Ground-state positivity for the Ising model in a tilted field on a triangle

Each site has a spin ½ with Pauli matrices X, Y, Z, and a string is a product of these. Without a trial state, bound ⟨O⟩ from below in every ground state, for
  (a) H = −2Z₁Z₂ − 3Z₁Z₃ − 2Z₂Z₃ − 2X₁ − 5X₂ − 2X₃ − 2Z₁ − Z₂ − 2Z₃
    O = Z₁Z₃
  (b) H = −Z₁Z₂ − Z₁Z₃ − Z₂Z₃ − 2X₁ − 2X₂ − 2X₃ − Z₁ − Z₂ − Z₃
    O = X₃

Lower bounds are rounded down. Percentages come from the rounded numbers as printed.

(a) No operator A can lower a ground state's energy E₀, so ⟨A†[H, A]⟩ = ⟨A†(H − E₀)A⟩ ≥ 0. Write Re for the Hermitian part. Squares have nonnegative means in any state. A commutator with H has mean 0 in any eigenstate. Take
  A₁ = 2X₁ + iY₁Z₃
    [H, A₁] = −8iY₁Z₂ − 4X₁Z₂Z₃ − 12iY₁Z₃ − 6X₁ + 4Z₁Z₃ − 4Y₁Y₃ − 8iY₁ − 4X₁Z₃
    Re(A₁†[H, A₁]) = −24 + 20Z₁Z₂ − 16Z₂Z₃ + 30Z₁Z₃ + 4X₁ + 4X₃ + 20Z₁ − 16Z₃
  A₂ = 4Z₁Y₃ − 5iX₃
    [H, A₂] = −20Z₂Y₃ + 16iZ₁Z₂X₃ + 24iX₃ − 30Z₁Y₃ + 16iY₁Y₃ − 16iZ₁Z₃ − 20Y₃ + 16iZ₁X₃
    Re(A₂†[H, A₂]) = −240 − 160Z₁Z₂ + 164Z₂Z₃ + 246Z₁Z₃ + 64X₁ + 64X₃ − 160Z₁ + 164Z₃
  A₃ = 9 − 2Z₂Z₃ − 4X₁ − 4X₃ − 2Z₃ − 4iZ₁Y₃
    A₃†A₃ = 137 − 36Z₂Z₃ − 72X₁ − 72X₃ − 36Z₃ + 16X₁Z₂Z₃ + 8Z₂ + 16Z₁Z₂X₃ + 32X₁X₃ + 16X₁Z₃ + 32Y₁Y₃ − 32Z₁Z₃ + 16Z₁X₃
  i[H, Y₁Z₃]/2 = −2X₁Z₂Z₃ − 3X₁ + 2Z₁Z₃ − 2Y₁Y₃ − 2X₁Z₃, whose mean is 0
  i[H, Z₁Y₃]/2 = −3X₃ − 2Z₁Z₂X₃ − 2Y₁Y₃ + 2Z₁Z₃ − 2Z₁X₃, whose mean is 0
Let W = 8Re(A₁†[H, A₁]) + Re(A₂†[H, A₂]) + A₃†A₃ + 8(i[H, Y₁Z₃]/2) + 8(i[H, Z₁Y₃]/2), and compare it with O term by term:
operator | coefficient in W | in 486·O
Z₁Z₃ | 8·30 + 246 − 32 + 8·2 + 8·2 = 486 | 486
Z₁Z₂ | 8·20 − 160 = 0 | 0
Z₂Z₃ | 8·(−16) + 164 − 36 = 0 | 0
X₁ | 8·4 + 64 − 72 + 8·(−3) = 0 | 0
X₃ | 8·4 + 64 − 72 + 8·(−3) = 0 | 0
Z₁ | 8·20 − 160 = 0 | 0
Z₃ | 8·(−16) + 164 − 36 = 0 | 0
X₁Z₂Z₃ | 16 + 8·(−2) = 0 | 0
Z₂ | 8 | 0
Z₁Z₂X₃ | 16 + 8·(−2) = 0 | 0
X₁X₃ | 32 | 0
X₁Z₃ | 16 + 8·(−2) = 0 | 0
Y₁Y₃ | 32 + 8·(−2) + 8·(−2) = 0 | 0
Z₁X₃ | 16 + 8·(−2) = 0 | 0
1 | 8·(−24) − 240 + 137 = −295 | 0
So 486·O = W + 295 − 8Z₂ − 32X₁X₃. As ⟨W⟩ ≥ 0 and no string's mean exceeds 1 in size, ⟨O⟩ ≥ (295 − 8 − 32)/486 = 85/162 ≥ 0.5246.

Numerically (uncertified) the mean is 0.899, of which the bound proves 58%.

(b) Take
  A₁ = Y₃ + 2iZ₃
    [H, A₁] = 2iZ₁X₃ + 2iZ₂X₃ − 4iZ₃ − 8Y₃ + 2iX₃
    Re(A₁†[H, A₁]) = −16 + 2Z₁Z₃ + 2Z₂Z₃ + 20X₃ + 2Z₃
Let W = Re(A₁†[H, A₁]):
operator | in W | in 20·O
X₃ | 20 | 20
Z₁Z₃ | 2 | 0
Z₂Z₃ | 2 | 0
Z₃ | 2 | 0
1 | −16 | 0
So 20·O = W + 16 − 2Z₁Z₃ − 2Z₂Z₃ − 2Z₃. Thus ⟨O⟩ ≥ (16 − 2 − 2 − 2)/20 = 1/2 = 0.5.

Numerically the mean is 0.637, of which the bound proves 78%.